Making a bootstrap see the offset charge of a loop of three Josephson junctions

Superconducting islands 1 and 2 and the ground, 0, are joined by the junctions 1–0, 1–2 (area 0.75, two pairs at a time, flux phase π) and 2–0. A junction of the default area, 1, has capacitance C and Josephson energy 1, in units of e²/2C. H = 4(n − g)ᵀc⁻¹(n − g) + V, where c is the capacitance matrix in units of C, nⱼ = −i ∂/∂φⱼ counts Cooper pairs, with no cut-off, the offset charges are g = (0.1, 0.5), and
  V = −cos φ₁ − cos φ₂ + 0.75 cos(2φ₁ − 2φ₂).
Bound the ground energy E₀.

Bounds, including those on the charging energy, ε and the shift, are rounded outwards (lower ones down, upper ones up). Gaps and percentages come from the printed numbers.

Here c = [1.75, −0.75; −0.75, 1.75], so the charging energy at g = 0 is 2.8n₁² + 2.4n₁n₂ + 2.8n₂². With the offsets it is 2.8n₁² + 2.4n₁n₂ + 2.8n₂² − 1.76n₁ − 3.04n₂ + 0.848. With uⱼ = exp(iφⱼ), n − g has the same commutators as n, so squares alone can't prove more than the ground energy at g = 0. But charges are integers, which makes each of these products P nonnegative:
  n₁(n₁ − 1), n₂(n₂ − 1), (n₁ + n₂)(n₁ + n₂ − 1), (n₁ − n₂)(n₁ − n₂ + 1)

Subtracting
  1.3n₂(n₂ − 1) + 0.3(n₁ + n₂)(n₁ + n₂ − 1)
leaves the charging energy 2.5n₁² + 1.8n₁n₂ + 1.2n₂² − 1.46n₁ − 1.44n₂ + 0.848, which is at least 0.3962 for all real n. Its offset can only raise the energy, so E₀ ≥ 0.3962 + min ε, where ε is the local energy of any exp F under 2.5n₁² + 1.8n₁n₂ + 1.2n₂² + V. Take
  F = 0.28 cos φ₁ + 0.43 cos φ₂ − 0.08 cos(2φ₁ − 2φ₂)
  ∂₁F = −0.28 sin φ₁ + 0.16 sin(2φ₁ − 2φ₂)
  ∂₂F = −0.43 sin φ₂ − 0.16 sin(2φ₁ − 2φ₂)
  ε = −0.23326 − 0.3 cos φ₁ − 0.484 cos φ₂ + 0.098 cos 2φ₁ + 0.10836 cos(φ₁ + φ₂) − 0.10836 cos(φ₁ − φ₂) + 0.11094 cos 2φ₂ + 0.02064 cos(2φ₁ − φ₂) + 0.07168 cos(φ₁ − 2φ₂) + 0.142 cos(2φ₁ − 2φ₂) − 0.07168 cos(3φ₁ − 2φ₂) − 0.02064 cos(2φ₁ − 3φ₂) + 0.02432 cos(4φ₁ − 4φ₂)
A sum of squares proves ε ≥ −0.85, so E₀ ≥ −0.4538. On the charge states (−1, 1), (0, 0), (0, 1), (1, 0), (1, 1),
  H = [2.768, 0, −0.5, 0, 0; 0, 0.848, −0.5, −0.5, 0; −0.5, −0.5, 0.608, 0, −0.5; 0, −0.5, 0, 1.888, −0.5; 0, 0, −0.5, −0.5, 4.048],
and the vector (0.18, 0.78, 1, 0.26, 0.16) gives E₀ ≤ 0.05.

Level L imposes ⟨O†O⟩ ≥ 0 on products of up to L of V's exponentials, or up to L − 1 and one charge, and ⟨O†PO⟩ ≥ 0 on products of up to L − 1. The duals are checked exactly. The gap is the distance to the best upper bound, relative to the shift E₀(g) − E₀(0) ≈ 0.321.

L | free moments | lower bound without P | with P | gap | seconds
1 | 23 | −0.74 | −0.58 | 1.7 | 0.03
2 | 138 | −0.3704 | −0.0592 | 0.060 | 0.7

A trial state with all |nⱼ| ≤ 15 gives E₀ ≤ −0.040. At g = 0, the last bound without P and a similar trial state put E₀(0) in [−0.3704, −0.3622], so the shift lies in [0.3030, 0.3304]. At level 2 the heaviest term with P is about 1.2 O†PO, with P = n₂(n₂ − 1) and O ≈ 1 + 0.1u₁ − 0.1u₂ − 0.1u₂⁻¹, rounded to tenths and without any smaller terms.

kept at level 2 (selected cases) | lower bound | part of the full gain
no P | −0.3704 | 0%
only ⟨P⟩ ≥ 0 | −0.1685 | 64.9%
only single islands' P | −0.0878 | 90.8%
only P = n₁(n₁ − 1) | −0.3540 | 5.3%
only P = n₂(n₂ − 1) | −0.0974 | 87.7%
only P = (n₁ + n₂)(n₁ + n₂ − 1) | −0.2151 | 49.9%
everything | −0.0592 | 100%

The last optimum without P has ⟨n⟩ = g, and its least ⟨P⟩ is ⟨n₂(n₂ − 1)⟩ = −0.18, which no integer charge allows.

As the first offset varies:

g₁ | E₀, from level 2 and a trial state
0 | [−0.066, −0.050]
0.2 | [−0.034, −0.010]
0.3 | [0.010, 0.039]
0.4 | [0.060, 0.096]